Bounds on the spread of a π₃ hole in acenaphthylene

Acenaphthylene, C₁₂H₈, has the SMILES C1=Cc2cccc3cccc1c23, whose order numbers its heavy atoms. It is held planar, with these (y, z) in Å and their images under y → −y: C1 (−0.68, −2.38), C3 (1.16, −0.99), C4 (2.39, −0.36), C5 (2.43, 1.07), C6 (1.28, 1.84), C7 (0, 1.22), C12 (0, −0.18). Hydrogens lie on the outer bisectors, with C–H = 1.09 Å. Ĥ is the Coulomb Hamiltonian of 8 of its 12 valence π electrons (72 electrons in all are frozen) in 8 orbitals: π₃² π₄² π₅² π₆² of Hartree–Fock (RHF) in 6-31G, and the lowest 4 of the 6 virtual π combinations closest to the STO-3G space. Its rounded integrals define a finite-basis problem, not the continuum one. Energies are in eV, with totals counted from E(RHF) = −458.908 Eh. The Fock levels are π₃ −12.06 (18% each on C1 and C2), π₄ −8.68 (22% on C7), π₅ −8.14 (17% each on C11 and C3), π₆ −8.10 (24% each on C1 and C2), π₇ 3.21 (14% each on C6 and C8), π₈ 5.84, π₉ 8.09 (20% each on C1 and C2) and π₁₀ 8.22 (16% each on C6 and C8). Percentages are uncertified weights of orbitals on atoms and, below, of vectors in excitations i → a of the RHF determinant (only the largest are listed).

ψ is the lowest of 900 ¹A₁ states (in C₂v). An electron is suddenly removed from π₃. Bound the probability F(t) that the ion is left less than t above ψ, from k Lanczos steps on the normalized hole state. Their diagonal and off-diagonal elements a_k and b_k are fixed by its first 2k energy moments (ψ comes from an untimed, verified diagonalization). Bounds are rounded outwards. Widths are taken from the printed bounds; other table entries, intermediate steps and diagnostics use unrounded values.

The π₃ spin orbital has occupation 0.9865, and its hole spreads over 1182 ²B₁ states with mean a₁ = 12.325, against Koopmans' 12.06. The variance, b₁² = 2.185², is 18% π₅ π₆ → π₇, 11% π₆² → π₁₀ and 8.9% π₄ π₅ → π₇. By Cantelli, F(8) ≤ 2.185²/(2.185² + 4.325²) ≈ 0.204 and F(20) ≥ 7.675²/(2.185² + 7.675²) > 0.924.

With a₂ = 19.842 and b₂ = 5.832, the orthonormal polynomials at t = 14 are p₁ = 1.675/2.185 = 0.7666 and p₂ = (−5.842×0.7666 − 2.185)/5.832 = −1.1426. So a line at 14 can hold at most 1/(1 + 0.7666² + 1.1426²) ≈ 0.346. It does so when the Lanczos matrix is extended to 3×3 with the diagonal element 14 − 5.832×0.7666/(−1.1426) ≈ 17.9, which gives the rounded weights 0.6368 at 11.1, 0.3458 at 14 and 0.0174 at 25. By the Chebyshev–Markov–Stieltjes inequalities, its weight below t, without and with that line, encloses the true one: F(14) is in [0.636, 0.983]. No gap is needed.

The chain goes on with (a, b) = (26.1, 9.1), (30.3, 12.0), …, and 32 steps take 19 ms. The table bounds F(t), and its last row the most that any cell of a fine partition of the energy axis can hold:
t | k = 1 | k = 2 | k = 4 | k = 8 | k = 16 | k = 32
8 | [0, 0.204] | [0, 0.056] | [0, 0.009] | [0, 0.004] | [0, 0.003] | [0.002, 0.003]
10 | [0, 0.470] | [0, 0.242] | [0, 0.089] | [0, 0.061] | [0.002, 0.008] | [0.003, 0.004]
11 | [0, 0.732] | [0, 0.602] | [0, 0.480] | [0, 0.417] | [0.002, 0.094] | [0.003, 0.004]
12 | [0, 0.979] | [0.011, 0.962] | [0.172, 0.909] | [0.274, 0.881] | [0.677, 0.800] | [0.771, 0.772]
13 | [0.086, 1] | [0.366, 0.978] | [0.582, 0.939] | [0.657, 0.912] | [0.757, 0.829] | [0.771, 0.772]
14 | [0.369, 1] | [0.636, 0.983] | [0.722, 0.962] | [0.762, 0.942] | [0.775, 0.925] | [0.830, 0.855]
16 | [0.738, 1] | [0.825, 0.992] | [0.835, 0.989] | [0.861, 0.980] | [0.918, 0.961] | [0.941, 0.949]
20 | [0.924, 1] | [0.925, 1] | [0.951, 0.998] | [0.960, 0.996] | [0.968, 0.993] | [0.977, 0.989]
any one line | ≤ 1 | ≤ 0.96 | ≤ 0.88 | ≤ 0.83 | ≤ 0.78 | ≤ 0.77

Diagonalization (uncertified) finds the main lines 0.77 at 11.41 (72% π₃ hole), 0.062 at 13.48 (66% π₅ π₆ → π₇), 0.077 at 14.29 (60% π₅ π₆ → π₇) and 0.028 at 14.95 (62% π₄ π₅ → π₇). By k = 32, at least 23% of the π₃ hole is provably outside its strongest line.

For each hole, the same bounds on F at a window's two ends bound the weight in it:
hole | occupation | a₁ | b₁ | k | heaviest Ritz line | window | weight in it
π₃ | 0.986 | 12.33 | 2.19 | 32 | 0.768 at 11.41 | 9 to 13 | [0.768, 0.769]
π₄ | 0.978 | 9.09 | 1.48 | 32 | 0.980 at 8.91 | 7 to 11 | [0.982, 0.983]
π₅ | 0.970 | 8.65 | 2.00 | 32 | 0.969 at 8.32 | 6 to 10 | [0.968, 0.969]
π₆ | 0.976 | 8.52 | 2.56 | 32 | 0.928 at 7.89 | 6 to 10 | [0.930, 0.931]